Exactly solvable pieces for the mixed-spin (3/2, 1) Heisenberg model on the two-sublattice honeycomb lattice

Spins 3/2 (A sites) and 1 (B sites) sit on the infinite honeycomb lattice. Its 2D cell has two sites (A, B), and B(−1,0) is B shifted by (−1,0) cells. Each cell's three bonds are equivalent, with J = 1: A–B, A–B(−1,0), A–B(0,−1).
H = Σ J Sᵢ·Sⱼ counts each bond once, with ħ = 1. Bound the ground-state energy per site, e.

Decimal bounds are rounded outwards (lower ones down, upper ones up). Gaps and percentages come from the printed numbers.

Let c be the mean of ⟨S·S⟩ over the bonds. There are 3/2 bonds per site, so e = (3/2)c. An operator inequality on a small piece, averaged over its symmetry copies, constrains c in any state. Minimizing e under such constraints gives a lower bound. A piece's sites are numbered as listed, and a sum of spins shares its letter with its quantum number.

Single bonds allow −5/2 ≤ c ≤ 3/2 for spins 1 and 3/2, so e ≥ −15/4, with the optimum c = −5/2.

Stars.
(a) On the three-arm star {B, A, A(1,0), A(0,1)}, K = S₂+S₃+S₄ and T = S₁+K give S₁·K = (1/2)T(T+1) − (1/2)K(K+1) − 1, with minimum −11/2 at (K, T) = (9/2, 7/2) (next −9/2 at (7/2, 5/2), then −7/2 at (5/2, 3/2)). Its three bonds give 3c ≥ −11/2, which the last optimum's −15/2 violates.
By (a), e = (1/2)(3c) ≥ −11/4, now at c = −11/6.

Trial states give upper bounds.
Put B down and A up in every cell. Then 3 of 3 bonds are antiparallel, so c = −3/2 and e ≤ −9/4 = −2.25.
On each antiparallel bond, with i up and j down, now apply exp(−2iθ SˣᵢSʸⱼ), and write s = sin θ, u = cos θ. These gates commute, and a partner of spin S shortens a site's mean spin by u^(2S). Summing 2S over a site's partners gives m = 6 (A) and 9 (B). With g = uᵐ⁻¹, a gated bond's ⟨S·S⟩ is multiplied by gᵢgⱼ + s(gᵢ + gⱼ):
  c = −(3/2)u¹³ − (3/2)su⁵ − (3/2)su⁸
At s = 0.14, c ≈ −1.71278 and e ≤ −2.5691.

Each row keeps the pieces above it, except in the last column. Gaps run from the exact fractions above to the −2.5691 of the gated state, relative to its magnitude.
pieces added | inequalities kept for these pieces (the strongest for each left side) | e ≥ | gap | e ≥ from these and single bonds
single bonds | 2 | −3.7500 | 46% | −3.7500
stars | 1 | −2.7500 | 7.0% | −2.7500

So −2.7500 ≤ e ≤ −2.5691.